CO₂²¹⁺ as an isosceles triangle with an apex of 90°, lowest π state: a lower bound from the local energy of a combination of Slater functions

An electron moves around these fixed nuclei, with positions (x, y, z) in bohr:
  1: charge 6 at (−0.292, 0, 0)
  2: charge 8 at (0.062, 0.354, 0)
  3: charge 8 at (0.062, −0.354, 0)
E is the lowest level that is odd in z. In atomic units, without the constant repulsion between the nuclei, H = −∇²/2 + V, where V is the sum over the nuclei of −(charge)/(distance from the nucleus). The lowest such state is χ = z times a positive function, as it has no nodes beyond those that its symmetry forces. Since ∇²χ = 0, ∇²(χf) = χΔf, where Δf = ∇²f + 2∇χ·∇f/χ.
A variational calculation with many Gaussians gives E ≈ −31.465 (computed). The task is to prove a lower bound without a basis set.

Terms that are alike share a coefficient, and are written as sums:
  Σ is over all the nuclei
  Σ_A is over nucleus 1
  Σ_B is over nuclei 2 and 3
  Σ_K is over the pairs (1, 2) and (1, 3), 0.50 apart
  Σ_L is over the pair (2, 3), 0.71 apart
  Σ_T is over the triple (1, 2, 3)
Inside a sum, a, b and d are the electron's distances from the first, second and third nucleus. So |∇a| = 1 and Δa = 4/a, and c = ∇a·∇b is the cosine of the angle between the directions to the two nuclei. Also r² = x² + y² + z².

For a positive function P, which may have cusps but no kink across a surface, the local energy of φ = χP is
  W = Hφ/φ = V − ΔP/(2P).
For any state ψ of this symmetry, integration by parts gives ⟨ψ|H − W|ψ⟩ = ∫|∇ψ − ψ∇φ/φ|²/2 ≥ 0, so E ≥ inf W (Barta's inequality). If P is a linear combination of fixed functions, W ≥ a given bound is one linear constraint on the coefficients for each point, so the best bound comes from linear programs, and needs no integrals. Only a few constraints are active. Adding a multiple of f to P changes W at the rate ((V − W)f − Δf/2)/P. The sum of these rates, weighted by the active constraints' Lagrange multipliers, is the rate at which the best bound starts to change, so it gives the coefficient's sign. The exception is an f that outgrows P far away, as a negative coefficient would then make P negative. Limits are for ε → 0⁺. Where W diverges, the constraint is that its leading coefficient is not negative, and the rates are those of that coefficient. The rates use the printed coefficients. Multipliers and optimized values are only computed. The multipliers add up to 1, apart from those where W diverges, and negligible ones are left out. “Proved” means that P > 0 and W ≥ the bound were verified for all configurations by interval arithmetic on boxes, with 1/r as a coordinate far away, and with each pole bounded through its coefficient. Proved bounds are rounded down, and the gaps and their percentages come from the bounds and E as printed.

Far away, W tends to −k²/2 if P falls off as exp(−kr), so the bound can only approach E if k ≤ √(−2E) ≈ 7.93. Start with equal orbitals on all the nuclei, P = Σ(exp(−7.5a)). At a nucleus, W has a pole with coefficient 15/P minus the charge. For one nucleus of each kind:
  nucleus 1: P ≈ 1.047, coefficient 8.327
  nucleus 2: P ≈ 1.028, coefficient 6.591
No pole is negative, and E ≥ −48 is proved, which leaves a gap of 17 to the computed E. W is lowest at (0.05, 0, 0), 0.34 from nucleus 1, which is constraint (1).

Each new term comes from a scan of simple ones, with exponents and constants sized from the variational calculation. Every candidate in turn is added, with all the coefficients roughly optimized, and is set aside if that fails or makes them very large. One of the rest is picked by how close its bound comes to the computed E, with a penalty for a long formula. The other candidates shown are sampled afterwards, favouring those that gain, but leaving out any that beat it or nearly tie. Pairs of the candidates shown are tried too, though some may be skipped. A pair is kept only if it looks clearly better than those tried that include the term picked and have no tiny coefficient. These tries are reported only when they are adopted.

Round 1. About 80 candidates are tried for a term βf, including these:
  f = Σ_L((a + b) exp(−3.75a − 3.75b)), Δf = Σ_L((4/a − 15(a + b)/a + 4/b − 15(a + b)/b − 15(1 + c) + 28.125(1 + c)(a + b)) exp(−3.75a − 3.75b)). It outgrows P far away, so β ≥ 0.
  f = Σ_K(exp(−3.75a − 3.75b)), Δf = Σ_K((−15/a − 15/b + 28.125(1 + c)) exp(−3.75a − 3.75b)).
  f = z² exp(−10√(0.2 + r²)), Δf = (6 + 100r²z²/(0.2 + r²) + 10r²z²/((0.2 + r²)√(0.2 + r²)) − 90z²/√(0.2 + r²)) exp(−10√(0.2 + r²)).
  f = y² exp(−10√(0.2 + r²)), Δf = (2 + 100r²y²/(0.2 + r²) + 10r²y²/((0.2 + r²)√(0.2 + r²)) − 90y²/√(0.2 + r²)) exp(−10√(0.2 + r²)).
  f = Σ_T(exp(−2.5a − 2.5b − 2.5d)).
  f = y² exp(−7.5√(0.2 + r²))/(0.2 + r²), Δf = (2/(0.2 + r²) − 67.5y²/((0.2 + r²)√(0.2 + r²)) − 18y²/(0.2 + r²)² + 56.25r²y²/(0.2 + r²)² + 37.5r²y²/((0.2 + r²)²√(0.2 + r²)) + 8r²y²/(0.2 + r²)³) exp(−7.5√(0.2 + r²)).
With all the coefficients optimized again:
  f | rate at (1) | best β | bound
  Σ_L((a + b) exp(−3.75a − 3.75b)) | 2.7 | 8.4 | −43.0
  Σ_K(exp(−3.75a − 3.75b)) | 10 | 42 | −39.4
  z² exp(−10√(0.2 + r²)) | −0.15 | −17 | −45.3
  y² exp(−10√(0.2 + r²)) | −0.051 | −130 | −43.1
  Σ_T(exp(−2.5a − 2.5b − 2.5d)) | 8.5 | 12 | −34.5
  y² exp(−7.5√(0.2 + r²))/(0.2 + r²) | −0.78 | −7.2 | −44.0
Keep Σ_T(exp(−2.5a − 2.5b − 2.5d)), so that P = Σ(exp(−7.5a)) + β Σ_T(exp(−2.5a − 2.5b − 2.5d)).
With β = 10, E ≥ −34.5 is proved, which leaves a gap of 3.0.
At the optimum, the active constraint is:
  (1) (−0.32, 0.47, 0), 0.40 from nucleus 2: multiplier 1

Round 2. About 80 candidates are tried for a term γf, including these:
  f = Σ_T((a + b + d) exp(−2.5a − 2.5b − 2.5d)). It outgrows P far away, so γ ≥ 0.
  f = Σ_L(exp(−7.5b)/(0.3 + a) + exp(−7.5a)/(0.3 + b)), Δf = Σ_L((−30/(a(0.3 + b)) + 56.25/(0.3 + b) − 4/(b(0.3 + b)²) + 15c/(0.3 + b)² + 2/(0.3 + b)³) exp(−7.5a) + (−30/(b(0.3 + a)) + 56.25/(0.3 + a) − 4/(a(0.3 + a)²) + 15c/(0.3 + a)² + 2/(0.3 + a)³) exp(−7.5b)).
  f = Σ_B(a² exp(−10a)), Δf = Σ_B((10 − 80a + 100a²) exp(−10a)).
  f = Σ_K(ab exp(−5a − 5b)), Δf = Σ_K((4a/b + 4b/a − 10a(3 + c) − 10b(3 + c) + 2c + 50ab(1 + c)) exp(−5a − 5b)).
  f = Σ_A(a exp(−7.5a)), Δf = Σ_A((4/a − 45 + 56.25a) exp(−7.5a)). It outgrows P far away, so γ ≥ 0.
With all the coefficients optimized again:
  f | rate at (1) | best γ | bound
  Σ_T((a + b + d) exp(−2.5a − 2.5b − 2.5d)) | 0.34 | 2.7 | −34.1
  Σ_L(exp(−7.5b)/(0.3 + a) + exp(−7.5a)/(0.3 + b)) | −0.30 | −0.45 | −34.4
  Σ_B(a² exp(−10a)) | 0.17 | 13 | −33.4
  Σ_K(ab exp(−5a − 5b)) | 0.15 | 12 | −33.7
  Σ_A(a exp(−7.5a)) | 0.25 | 1.6 | −34.3
Keep Σ_B(a² exp(−10a)), so that P = Σ(exp(−7.5a)) + β Σ_T(exp(−2.5a − 2.5b − 2.5d)) + γ Σ_B(a² exp(−10a)).
With γ = 13 and β = 13, E ≥ −33.46 is proved, which leaves a gap of 2.0.
At the optimum, the active constraints are:
  (1) (−0.46, 0.43, 0), 0.46 from nucleus 1: multiplier 0.57
  (2) (0.93, 0, 0), 0.94 from nuclei 2 and 3: multiplier 0.4
  (3) (−0.09, 0.35, 0), 0.15 from nucleus 2: multiplier 0.03

Round 3. So far k = 7.5. Try other values in P = Σ(exp(−ka)) + β Σ_T(exp(−ka/3 − kb/3 − kd/3)) + γ Σ_B(a² exp(−10a)), with k/3 rounded up to two digits, optimizing the coefficients for each:
  k = 5.7: −37.53
  k = 6.3: −35.51
  k = 6.9: −34.10
  k = 7.4: −33.36
  k = 7.5: −33.43
  k = 7.9: −35.80
Keep k = 7.4, so that P = Σ(exp(−7.4a)) + β Σ_T(exp(−2.5a − 2.5b − 2.5d)) + γ Σ_B(a² exp(−10a)).
With γ = 13 and β = 12, E ≥ −33.4 is proved, which leaves a gap of 1.9.
The search went further, but those steps are left out, as each gained little or was not proved.

In all, P = Σ(exp(−7.4a)) + 12 Σ_T(exp(−2.5a − 2.5b − 2.5d)) + 13 Σ_B(a² exp(−10a))
gives E ≥ −33.4. The gap is 6.1% of the binding energy, −E.